The magnetization curve of a spin-(½, ½, ½, 3/2) Heisenberg strip with four sites, one square and one pendant spin per cell

Each cell n ∈ ℤ has spins aₙ, bₙ, cₙ and dₙ of lengths ½, ½, ½ and 3/2 (ħ = 1), and

H = H₀ − h Sᶻ_total, with H₀ = Σₙ [aₙ·bₙ + aₙ·aₙ₊₁ + bₙ·cₙ + bₙ·bₙ₊₁ + 0.25 cₙ·dₙ].

Bound M, the ground state's Sᶻ per cell, for h ≥ 0.

Bounds on energies, M and h are rounded outwards (lower ones down, upper ones up). Widths come from the printed bounds.

Let e(h) be the ground-state energy per cell. At h = 2.4, the translates of

K = 0.5 a₁·b₁ + 0.5 a₂·b₂ + a₁·a₂ + b₁·c₁ + b₁·b₂ + 0.25 c₁·d₁ − 1.25 aᶻ₁ − 1.15 aᶻ₂ − 1.5 bᶻ₁ − 0.9 bᶻ₂ − 2.4 cᶻ₁ − 2.4 dᶻ₁

add up to H. The lowest sectors of K begin at −4.842 for total Sᶻ = 1 (26 states), −6.311 for 2 (16), −6.514 for 3 (6) and −6.0125 for 4 (1). So e(2.4) ≥ −6.514.

Below, L ≤ e comes in the same way from clusters of up to ten spins, with optimized weights. These are separate certificates, which are not printed, and L(2.4) = −6.363 improves on the bound from K. A matrix-product state with ⟨H₀⟩ ≤ ε and magnetization m (both rounded safely) gives e ≤ U = ε − hm, rounded up. Reversing all spins shows that M ≥ 0 for h > 0. A ground state at h is a trial state at h′, so (h′ − h)M ≤ U(h) − L(h′), and the best h′ on each side gives the last column. A cluster certificate proves M = 3 for h > 3.384.

h | ε | m | U | L | proved M
0 | −1.6681 | 0 | −1.6681 | −1.774 | within ±1.40
0.3 | −1.563 | 1.3808 | −1.9772 | −2.088 | 0.67 to 1.80
0.6 | −1.4694 | 1.598 | −2.4282 | −2.533 | 1.13 to 2.03
0.9 | −1.259 | 1.8753 | −2.9467 | −3.057 | 1.43 to 2.21
1.2 | −1.0844 | 2.0462 | −3.5398 | −3.642 | 1.67 to 2.35
1.5 | −0.8837 | 2.1959 | −4.1775 | −4.271 | 1.86 to 2.43
1.8 | −0.6903 | 2.3134 | −4.8544 | −4.954 | 2.02 to 2.52
2.1 | −0.4791 | 2.4217 | −5.5646 | −5.651 | 2.15 to 2.64
2.4 | −0.2454 | 2.5256 | −6.3068 | −6.363 | 2.26 to 2.71
2.7 | 0.0074 | 2.6248 | −7.0795 | −7.143 | 2.38 to 2.77
3 | 0.2987 | 2.7269 | −7.882 | −7.942 | 2.53 to 2.87
3.3 | 0.7606 | 2.8727 | −8.7193 | −8.741 | 2.62 to 2.98
3.6 | 1.1875 | 3 | −9.6125 | −9.6125 | 3

The trial magnetization rises at every step of this grid until it saturates.

At h = 1.8, the rows 1.2 and 2.4 give (−3.642 + 4.8544)/0.6 ≤ M ≤ (−4.8544 + 6.363)/0.6. That interval depends on the cluster (a run of sites in the order a₁, b₁, c₁, d₁, a₂, …) as follows.

best of up to three clusters of each length, by the sum of both L | L(1.2) | L(2.4) | M(1.8) | width, as a part of saturation | time
a₁…b₂ | −3.943 | −6.514 | 1.51 to 2.77 | 42% | 0.07 s
a₁…c₂ | −3.906 | −6.505 | 1.58 to 2.76 | 39% | 0.1 s
a₁…d₂ | −3.906 | −6.505 | 1.58 to 2.76 | 39% | 0.2 s
b₁…b₃ | −3.754 | −6.392 | 1.83 to 2.57 | 25% | 0.7 s
first table (up to 10 spins) | −3.642 | −6.363 | 2.02 to 2.52 | 17% | 1 s

The rounded table can't prove an exactly flat plateau, but it limits how wide one can be. A state of magnetization M has ⟨H₀⟩ ≥ L + hM for every row of the first table. To be a ground state it must lie at or below every trial energy, which is possible only between the fields listed here for chosen values of M.

M | ⟨H₀⟩ ≥ | lowest h | highest h
0 | −1.774 | 0 | (−1.563 + 1.774)/1.3808 ≤ 0.16
1 | −1.774 | 0 | (−1.4694 + 1.774)/(1.598 − 1) ≤ 0.51
2 | −1.242 | (−1.242 + 1.4694)/(2 − 1.598) ≥ 0.56 | (−0.6903 + 1.242)/(2.3134 − 2) ≤ 1.77